Weighted clusters for a compass–Heisenberg-type model on a six-coordinated hexagonal net, K = (1, 1), J = 0.5

Spins 1/2 with Pauli matrices σ = (X, Y, Z) sit on an infinite six-coordinated hexagonal net. Its 3D cell has six sites (A1 to A6), and A2(0,0,−1) is A2 shifted by (0,0,−1) cells. Each cell's 18 bonds form two symmetry classes:
class 1, K₁ = 1: x-bonds A1–A3, A1–A5, A3–A5; y-bonds A2–A4, A2–A6, A4–A6 (making triangles)
class 2, K₂ = 1: z-bonds A1–A2, A1–A2(0,0,−1), A1–A2(1,1,0), A1–A2(1,1,−1), A3–A4(2,0,0), A3–A4(2,1,0), A3–A4(2,0,−1), A3–A4(2,1,−1), A5–A6(0,−1,0), A5–A6(1,−1,0), A5–A6(0,−1,−1), A5–A6(1,−1,−1) (making sheets)
H = Σ K σᵞᵢσᵞⱼ + J Σ σᵢ·σⱼ counts each bond once, with J = 0.5. Here γ is the bond's own axis. Bound the ground-state energy per site, e.

Bounds are rounded outwards (lower ones down, upper ones up). Unless stated otherwise, gaps and percentages come from the printed numbers.

Let k₁, k₂ be the means of ⟨σᵞσᵞ⟩ over each class and c₁, c₂ those of ⟨σ·σ⟩ over each class. Then e = k₁ + 2k₂ + 0.5 c₁ + c₂. A symmetry that permutes the bonds' axes permutes X, Y and Z with them, by a rotation that includes time reversal if the permutation is odd. One bond is diagonal in Bell states, with levels −2.5, −0.5, 1.5, 1.5. Term by term, e ≥ −3 × 2.5 = −7.5000.

Any state bounds e from above. These repeat a unit along the given cell vectors, perhaps with commuting or disjoint gates on top, so that interval arithmetic can evaluate them on the infinite lattice.
optimized unit | repeated by | e ≤
six unentangled spins | (1,0,0) (0,1,0) (0,0,1) | −3.1666
six spins with 18 commuting gates exp(−iθSᶻSᶻ), one a bond, in local axes | (1,0,0) (0,1,0) (0,0,1) | −3.3759
one 12-site cluster | (1,1,−1) (1,0,0) (0,1,1) | −3.2701
one 16-site and one 2-site cluster joined by four 4-site gates | (1,1,−1) (1,0,1) (0,1,1) | −3.3196

For Anderson's cluster bound, spread one cell's total couplings, 6 for k₁, 12 for k₂, 3 for c₁ and 6 for c₂, over the matching terms in a cluster, to make an operator W. Averaged over its symmetry copies, ⟨W⟩ = 6e in the ground state, so e ≥ λ/6 for its lowest eigenvalue λ. The weights can be tuned, and other terms added with weights that cancel over equivalent places, since neither changes that average. These are five of 38 clusters tried with tuned weights, each the best trade-off of bound and simplicity in its size range, except IV, picked as a weaker contrast:
I, a class-1 bond with three of its nine neighbours and one further site: A1, A3, A5, A2(1,1,0), A2(1,1,−1), A1(1,1,0)
II, A1 with its six neighbours and one further site: A1, A3, A5, A2(1,1,0), A2(1,1,−1), A2, A2(0,0,−1), A1(−1,−1,0)
III, a class-1 triangle with eight of its twelve neighbours: A1, A3, A5, A2, A2(0,0,−1), A6(0,−1,0), A6(0,−1,−1), A2(1,1,0), A6(1,−1,0), A2(1,1,−1), A6(1,−1,−1)
IV, A1 with its six neighbours and four further sites: A1, A3, A5, A2, A2(0,0,−1), A2(1,1,0), A2(1,1,−1), A6, A6(0,0,−1), A4(1,1,0), A4(1,1,−1)
V, A1 with its six neighbours and six further sites: A1, A3, A5, A2(1,1,0), A2(1,1,−1), A2, A2(0,0,−1), A1(−1,−1,0), A1(1,1,0), A1(0,0,1), A1(0,0,−1), A6, A6(0,0,−1)

The table has certified lower bounds on e, with the number of free weights in brackets. The gap is from a row's best bound to the best trial state's energy, relative to that energy's magnitude, 3.3759.
cluster | sites | bonds by class | equal weights | tuned weights | added pair terms | added four-site terms | gap | seconds
I | 6 | 3+4 | −4.3949 | −3.9199 (6) | −3.8671 (13) | −3.8663 (16) | 15% | 0.3
II | 8 | 3+6 | −4.0747 | −3.6200 (8) | −3.4739 (30) | not run | 2.9% | 0.8
III | 11 | 3+8 | −3.6079 | −3.5623 (4) | −3.5571 (18) | not run | 5.4% | 1
IV | 11 | 7+4 | −4.0903 | −3.6101 (4) | −3.5275 (16) | not run | 4.5% | 2
V | 13 | 5+12 | −4.0800 | −3.5621 (16) | not run | not run | 5.5% | 19
On II, tuned weights close 65% of the gap from −4.0747 and added pair terms 21%.

Number the sites of III from 1 to 11. Each row's terms share its weight evenly.
for | terms | equal weight | mean in a ground state of that W | tuned weight
k₁ | 1–2, 2–3 | 4 | −0.298 | 2.82
k₁ | 1–3 | 2 | −0.023 | 3.18
k₂ | 1–4, 1–5, 3–6, 3–7 | 6 | −0.885 | 6
k₂ | 1–8, 1–10, 3–9, 3–11 | 6 | −0.885 | 6
c₁ | 1–2, 2–3 | 2 | −1.456 | 1.98
c₁ | 1–3 | 1 | 0.802 | 1.02
c₂ | 1–4, 1–5, 3–6, 3–7 | 3 | −1.279 | 3
c₂ | 1–8, 1–10, 3–9, 3–11 | 3 | −1.279 | 3
Equal weights let c₁ be −1.456 on 1–2 but 0.802 on the equivalent 1–3. Tuning gives these two terms the weights 0.99 and 1.0, and both means become −0.632 in a mixture of the tuned W's lowest states. With these rounded weights, interval Cholesky factorization proves W ≥ −21.3755, so e ≥ −3.5626. The table's −3.5623 comes from a separate certificate, with the weights tuned to seven decimals.

That optimum still tells apart operators that the lattice makes equivalent. Added terms equalize the sets (a), (b) and (c) in turn, each the best of up to four tried, using five of the 14 further free weights.
set | added terms | mean just before its turn | weight
(a) | Y₁Y₂, Y₂Y₃ | −0.153 | −0.632
(a) | Y₁Y₃ | −0.110 | 0.632
(b) | X₁X₉, X₁X₁₁, X₃X₈, X₃X₁₀ | 0.035 | −0.28
(b) | X₂X₆, X₂X₇, X₂X₄, X₂X₅ | 0.078 | 0.28
(c) | X₁X₄, X₁X₅, X₃X₆, X₃X₇ | −0.194 | −0.472
(c) | Y₁Y₄, Y₁Y₅, Y₃Y₆, Y₃Y₇ | −0.185 | −0.08
(c) | X₁X₈, X₁X₁₀, X₃X₉, X₃X₁₁ | −0.197 | −0.444
(c) | Y₁Y₈, Y₁Y₁₀, Y₃Y₉, Y₃Y₁₁ | −0.183 | 0.996
The eight earlier weights are now 2.994, 3.006, 4.324, 7.676, 2.056, 0.944, 3.421, 2.579. With this rounding, W ≥ −21.3474, so e ≥ −3.5579, a gain of 0.0047. With unrounded weights, the three steps bring 44%, 34% and 22% of the gain. The table's −3.5571 comes from a separate certificate, with all 18 free weights tuned to seven decimals.

The best lower bound is the table's entry for II with added pair terms, whose certificate isn't printed. So −3.4739 ≤ e ≤ −3.3759, which is 0.2093 to 0.3073 below the unentangled state's −3.1666.
uncertified mean | optimum of cluster II | best trial state | difference × coefficient in e
k₁ | −0.1686 | −0.1105 | 0.0581
k₂ | −0.8756 | −0.9398 | −0.1284
c₁ | −0.6112 | −0.5081 | 0.0516
c₂ | −1.2485 | −1.1319 | 0.1166
The last column adds up to 0.0979, which differs from cluster II's gap of 0.0980 owing to rounding.

Retuning cluster III, without added terms, at other values of J gives these bounds, beside its uncertified means:
J | e ≥ | k₁ | k₂ | c₁ | c₂
−0.1 | −2.0180 | −0.18 | −0.95 | 0.98 | −0.82
0.1 | −2.3594 | −0.17 | −0.96 | −0.59 | −1.07
0.3 | −2.9396 | −0.18 | −0.92 | −0.62 | −1.21
0.7 | −4.2084 | −0.19 | −0.86 | −0.64 | −1.31
0.9 | −4.8686 | −0.19 | −0.84 | −0.65 | −1.34
1.3 | −6.2134 | −0.20 | −0.80 | −0.66 | −1.37
Used as a trial state at another J, the original ground state has energy e + (c₁ + 2c₂)(J − 0.5), which can't be below that row's bound. Since e ≤ −3.3759, J = 1.3 gives c₁ + 2c₂ ≥ (−6.2134 + 3.3759)/0.8 ≥ −3.547 and J = 0.1 gives c₁ + 2c₂ ≤ (−2.3594 + 3.3759)/(−0.4) ≤ −2.541.